Zero-point energy of ⁷⁴Ge⁷⁹Br from local energies

The ²Π state of ⁷⁴Ge⁷⁹Br, not rotating and with electron spin ignored, is modelled in cm⁻¹ on the whole line by

H = −0.8656 d²/dx² + V, V = 25960y² + 800y³ + 2100y⁴, y = 1 − e⁻ˣ < 1.

Here x = 1.4(r − 2.331) for a bond length r in Å, and the reduced mass 38.169 u gives the kinetic coefficient K = 0.8656. V was fitted to CCSD(T)/def2-TZVPP energies from 2.14 to 2.66 Å (rms error 0.7 cm⁻¹ about its unrounded minimum) and made to keep a single well outside that range; the rounded numbers define H.

Enclose the lowest eigenvalue E₀, and test the spectroscopic formulas for ⁷⁴Ge⁷⁹Br against it. All claims are about this model, not about experiment.

Bounds, including any figure marked "at least", are rounded outwards (lower ones down, upper ones up). Slacks and percentages come from the printed numbers.

Expanding, V = 25960(x² − 0.9692x³ + 0.618x⁴ + …). Perturbation theory then gives levels Y₀₀ + ωₑ(v + ½) − ωₑxₑ(v + ½)², with ωₑ = 2√(0.8656·25960) = 299.806444, ωₑxₑ = 0.722097 and Dunham's constant Y₀₀ = 0.022744.

A Morse curve D(y − η)² has levels (2v + 1)√(KD)(1 − η) − K(v + ½)². With D = 25898 and η = −5.3×10⁻⁵, V minus that curve is about −7.275×10⁻⁵ − 2.745y + 62y² + 800y³ + 2100y⁴, which is at least −0.025 (lowest at y = 0.017). So

E₀ ≥ √(0.8656·25898)·1.000053 − 0.8656/4 − 0.025 ≥ 149.49.

For A = d/dx + W(y), H = K A†A + U with U = V − KW² + K(1 − y)dW/dy, so E₀ ≥ min U. A linear W repeats the Morse comparison. A term wy² in W would cancel the 800y³ at w ≈ 2.67, and keeps U bounded below for |w| < √(2100/0.8656) = 49.3. Take

W = −0.4846 + 173.21y + 2.67y²,
U ≈ 149.7273 + 0.004442y − 11.86y² − 0.6293y³ + 2094y⁴.

U has minima 149.7104 at y = −0.053 and 149.7107 at y = 0.053, so E₀ ≥ 149.710. That removes 86% of the Morse bound's slack. It is still 0.035 under the best upper bound below, 149.7453178. In an uncertified grid solution the discarded K⟨A†A⟩ accounts for 2.3×10⁻⁵ cm⁻¹, and the rest is the mean of U above the bound.

From above, take φ = exp(−172.82x − 173.3e⁻ˣ). Integrating by parts, 346.6⟨yⁿ⁺¹⟩ = (0.96 − n)⟨yⁿ⟩ + n⟨yⁿ⁻¹⟩, so ⟨y⟩ = 0.002770, ⟨y²⟩ = 0.0028848506, ⟨y³⟩ = 7.326×10⁻⁶ and ⟨y⁴⟩ = 2.4927×10⁻⁵. The kinetic energy is 0.8656·172.82/2, and

E₀ ≤ ⟨H⟩ ≈ 74.796496 + 74.890721 + 0.005861 + 0.052346, at most 149.74543.

The local energy Hφ/φ ≈ 149.809 − 6y − 36.47y² + 800y³ + 2100y⁴ has variance σ² = 0.091194. Also V ≥ 25900(y + 0.0001)² − 0.1, which puts E₁ above 447.1. Temple's inequality, E₀ ≥ ⟨H⟩ − σ²/(E₁ − ⟨H⟩), then lowers ⟨H⟩ by 0.091194/(447.1 − 149.74543) ≈ 0.000307, to E₀ ≥ 149.74511.

Now multiply φ by a polynomial F(y). Any positive ψ gives Barta's bound E₀ ≥ min Hψ/ψ, which is the factorization with W = −ψ′/ψ; a linear program chooses F for it. Temple's bound uses the F of lowest energy (Ritz's). Each slack is the distance below 149.7453178, relative to the anharmonic shift |E₀ − ωₑ/2| = 0.158.

degree ≤ | Barta | slack | Temple | slack | Ritz (upper) | time
0 | 143.72 | 3810% | 149.74511 | 0.13% | 149.74543 | 200 ms
2 | 149.53 | 136% | 149.74512 | 0.13% | 149.745418 | 400 ms
4 | 149.697 | 31% | 149.7453172 | 0.00038% | 149.7453179 | 400 ms
6 | 149.7439 | 0.90% | 149.7453177 | 6.3×10⁻⁵% | 149.7453178 | 600 ms
8 | 149.745298 | 0.013% | 149.7453177 | 6.3×10⁻⁵% | 149.7453178 | 1.3 s

Barta's certificate for degree ≤ 6 is F = 1 + 0.00485y + 0.0377y² − 0.8515y³ − 2.4y⁴ − 1.65y⁵ + 4.03y⁶. Its local energy dips to 149.74401 at y = −0.102, 149.74391 at y = −0.008, 149.74391 at y = 0.081, 513 at y = 0.874 and 2958 at y = 0.977, while φ has an rms width of 0.054 in y. Sturm's theorem shows that neither F nor (H − 149.7439)(Fφ)/φ has a root with y ≤ 1.

Barta's bound passes Temple's for φ alone at degree 8. For ⁷⁴Ge⁷⁹Br the best enclosure is 149.7453177 ≤ E₀ ≤ 149.7453178 cm⁻¹. Hence ωₑ/2 = 149.903 is too high by at least 0.15, ωₑ/2 − ωₑxₑ/4 = 149.7227 is too low by at least 0.022 and ωₑ/2 − ωₑxₑ/4 + Y₀₀ = 149.745442 is too high by at least 0.00012.

Gaps and ratios use the printed bounds unless stated. Intermediate decimals and uncertified values are each rounded from full precision. The final lower bound is the table's at degree 6, and the worked certificates are lower rungs.